The best shape of cluster for the Hubbard model on a chain with four-rings, pentagons and five sites per cell at n = 1

Spin-½ electrons move on an infinite one-dimensional lattice with sites A, B, C, D and E in each cell. Each cell's bonds, with the far end's cell offset in brackets, are of three types:
  α: A–B, A–C, B–D, C–D
  β: A–E, E–D(1)
  γ: E–E(1)
Coordination numbers are 3 for A and D, 2 for B and C, and 4 for E.

  H = −Σ_bonds t T_ij + Σ_sites U d_i,

with T_ij = Σ_σ (c†_iσ c_jσ + h.c.), n_i = n_i↑ + n_i↓ and d_i = n_i↑ n_i↓. Here t = 1 and U = 10. There is n = 1 electron per site, and e is the ground-state energy per site.

Which of these clusters of seven sites gives the highest lower bound on e? Sites are named by position, so B1 is site B of cell 1.
  (a) E0 B1 D1 E1 E2 E3 E4
  (b) E0 D1 E1 B2 D2 E2 E3
  (c) A0 E0 D1 E1 B2 D2 E2
  (d) E0 A1 B1 C1 E1 D2 E2
  (e) A0 B0 D0 E0 A1 B1 E1
  (f) A0 B0 D0 E0 B1 D1 E1
  (g) A0 B0 E0 A1 B1 D1 E1
  (h) E0 A1 B1 C1 D1 E1 E2
  (i) A0 E0 A1 B1 C1 D1 E1

Bounds are rounded outwards (lower ones down, upper ones up). Gaps come from the printed numbers.

Averaging a ground state over the lattice's symmetries keeps its energy and gives equivalent terms equal means. The equivalent sites are A ~ D and B ~ C. So if a cluster operator h has the same total coefficient, for each type of term, as one cell of H − μ Σ n_i, then 5e − 5μ = ⟨h⟩, which is at least the lowest level λ of h over all sectors of particle number and Sᶻ. Each bound has its own best μ, and a cluster's means refer to a mixture of the lowest states of h with the right density. A cell has four α bonds, two β bonds and one γ bond, so with the sites numbered as listed, equal weights are:
cluster | bonds | shape | weight of a bond (α, β, γ) | of a site (A, B, E)
(a) | α 23, β 13, γ 14 45 56 67 | path | 4, 2, 1/4 | 2, 2, 1/5
(b) | α 45, β 12 35, γ 13 36 67 | tree | 4, 1, 1/3 | 1, 2, 1/4
(c) | α 56, β 12 23 46, γ 24 47 | tree | 4, 2/3, 1/2 | 2/3, 2, 1/3
(d) | α 23 24, β 25 56, γ 15 57 | tree | 2, 1, 1/2 | 1, 1, 1/3
(e) | α 12 23 56, β 14 57, γ 47 | path | 4/3, 1, 1 | 2/3, 1, 1/2
(f) | α 12 23 56, β 14 46, γ 47 | tree | 4/3, 1, 1 | 2/3, 1, 1/2
(g) | α 12 45 56, β 13 36 47, γ 37 | 5-ring, two dangling sites | 4/3, 2/3, 1 | 2/3, 1, 1/2
(h) | α 23 24 35 45, β 15 26, γ 16 67 | 4-ring, two 5-rings, one dangling site | 1, 1, 1/2 | 1, 1, 1/3
(i) | α 34 35 46 56, β 12 26 37, γ 27 | 4-ring, two 5-rings, one dangling site | 1, 2/3, 1 | 2/3, 1, 1/2

Upper bounds come from trial states. Uncorrelated sites, filled at random so as to minimize just the on-site terms, have energy 0. A Hartree–Fock state (local spins up to 0.48, a net spin of 0.05 per site) gives e ≤ −0.2509. Matrix-product states of bond dimension 16, 40 and 100 give e ≤ −0.3007, −0.3187 and −0.3233. A gap is the distance from a lower bound to −0.3233, relative to the energy 0.3233 gained over the uncorrelated sites.

Each bound is at its best μ. N lists the particle numbers in one optimal mixture, with uncertified probabilities.
cluster | equal weights | optimized weights | gap | N | seconds
(a) | −0.7249 | −0.7157 | 121% | 6 (0.017), 7 (0.966), 8 (0.017) | 1
(b) | −0.8976 | −0.6931 | 114% | 6 (0.04), 7 (0.92), 8 (0.04) | 2
(c) | −0.9357 | −0.6949 | 115% | 7 | 1
(d) | −0.6094 | −0.4475 | 38% | 6 (0.016), 7 (0.967), 8 (0.017) | 1
(e) | −0.6256 | −0.5381 | 66% | 6 (0.01), 7 (0.98), 8 (0.01) | 1
(f) | −0.6215 | −0.5174 | 60% | 6 (0.024), 7 (0.953), 8 (0.023) | 2
(g) | −0.5806 | −0.4921 | 52% | 6 (0.02), 7 (0.96), 8 (0.02) | 3
(h) | −0.4018 | −0.3653 | 13% | 6 (0.023), 7 (0.953), 8 (0.024) | 1
(i) | −0.4478 | −0.4102 | 27% | 6 (0.02), 7 (0.96), 8 (0.02) | 0.9

Cluster (h) is best either way. Reweighting helps (c) most, by 0.2408.

The weights of (a), at μ = 5, round to
  h = −4 T_23 − 2 T_13 − 0.34 T_14 − 0.32 T_45 − 0.23 T_56 − 0.11 T_67 + 20 d_3 + 20 d_2 + 3.85 d_1 + 2.14 d_4 + 2.47 d_5 + 1.56 d_6 − 0.02 d_7 − 10 n_3 − 10 n_2 − 1.93 n_1 − 1.07 n_4 − 1.23 n_5 − 0.78 n_6 + 0.01 n_7.
With 0, 1, 2, … electrons the lowest levels are about 0.00, −14.17, −23.31, −25.31, −26.83, −27.84, −28.576, −28.579, −28.576, −27.84, −26.83, −25.30, −23.31, −14.17, 0.00. The proved minimum gives e ≥ [−28.5788 + 5 × 5]/5 ≥ −0.7158. A separate certificate, not shown, has less rounded coefficients, and its own minimum over all particle numbers gives −0.7157.

The weights of (i), at μ = 5.17, round to
  h = −1.98(T_34 + T_35)/2 − 2.02(T_46 + T_56)/2 − 0.29 T_12 − 0.92 T_26 − 0.79 T_37 − T_27 − 0.01 d_1 + 9.84 d_3 + 10.17 d_6 + 20(d_4 + d_5)/2 + 6.7 d_2 + 3.3 d_7 − 5.09 n_3 − 5.25 n_6 − 10.34(n_4 + n_5)/2 − 3.44 n_2 − 1.73 n_7.
The levels are about 0.00, −7.28, −13.75, −18.24, −22.48, −26.05, −27.896, −27.900, −27.908, −26.35, −23.08, −19.21, −14.70, −8.61, −1.70. The proved minimum gives e ≥ [−27.9084 + 5.17 × 5]/5 ≥ −0.4117. A separate certificate with less rounded coefficients gives −0.4102.

For (h), at μ = 4.94, h is the sum over rows of the coefficient times the average of the operators.
operators | equal share | mean at equal shares (uncertified) | optimized coefficient, rounded
T_ij on α bonds, total −4:
  T_23, T_24 | 1/2 | 0.47 | −2.01
  T_35, T_45 | 1/2 | 0.38 | −1.99
T_ij on β bonds, total −2:
  T_15 | 1/2 | 0.86 | −0.83
  T_26 | 1/2 | 0.62 | −1.17
T_ij on γ bonds, total −1:
  T_16 | 1/2 | 0.26 | −0.66
  T_67 | 1/2 | 0.87 | −0.34
d_i on A and D, total 20:
  d_2 | 1/2 | 0.04 | 9.95
  d_5 | 1/2 | 0.05 | 10.05
d_i on E, total 10:
  d_1 | 1/3 | 0.04 | 1.81
  d_6 | 1/3 | 0.06 | 8.27
  d_7 | 1/3 | 0.03 | −0.08
n_i on A and D, total −9.88:
  n_2 | 1/2 | 1.00 | −4.91
  n_5 | 1/2 | 1.00 | −4.97
n_i on E, total −4.94:
  n_1 | 1/3 | 1.00 | −0.86
  n_6 | 1/3 | 1.00 | −4.12
  n_7 | 1/3 | 1.00 | 0.04
The terms that leave no choice add 20(d_3 + d_4)/2 − 9.88(n_3 + n_4)/2.
The levels are about 0.00, −7.12, −13.45, −18.11, −22.15, −25.62, −26.528, −26.526, −26.525, −25.60, −22.07, −17.93, −13.00, −6.60, 0.60. The proved minimum gives e ≥ [−26.5278 + 4.94 × 5]/5 ≥ −0.3656. A separate certificate with less rounded coefficients gives −0.3653. Equal weights let ⟨T_67⟩ exceed ⟨T_16⟩ by 0.61, and the optimum brings both to about 0.54.

The gap 0.0420 of (h) splits among the terms of H by the difference of their uncertified means:
term | coefficient per site | mean in the bound | in the best trial state | part of the gap
T_ij on α bonds | −0.8 | 0.45602 | 0.49132 | −0.0282
T_ij on β bonds | −0.4 | 0.54920 | 0.30609 | 0.0972
T_ij on γ bonds | −0.2 | 0.53705 | 0.46341 | 0.0147
d_i on A and D | 4 | 0.03774 | 0.02955 | −0.0328
d_i on B and C | 4 | 0.02229 | 0.02316 | 0.0035
d_i on E | 2 | 0.04329 | 0.03701 | −0.0126
These approximate parts add up to 0.0418.

Two shapes can share H, each adding its own λ. Pairing (h) with (d) gives −0.3639, and pairing it with (a), (b), (c), (e), (f), (g) or (i) gains nothing at this precision.

Result: −0.3639 ≤ e ≤ −0.3233, a gap of 13%. The lower bound comes from pairing (h) with (d), by a separate certificate that is not shown. The best mean-field energy found, −0.2509, is too high by 0.0724 to 0.1130.

With U tripled, the optimized bounds become (a) −0.2641, (b) −0.2533, (c) −0.2534, (d) −0.1520, (e) −0.1897, (f) −0.1801, (g) −0.1744, (h) −0.1274 and (i) −0.1477, so the lead is unchanged.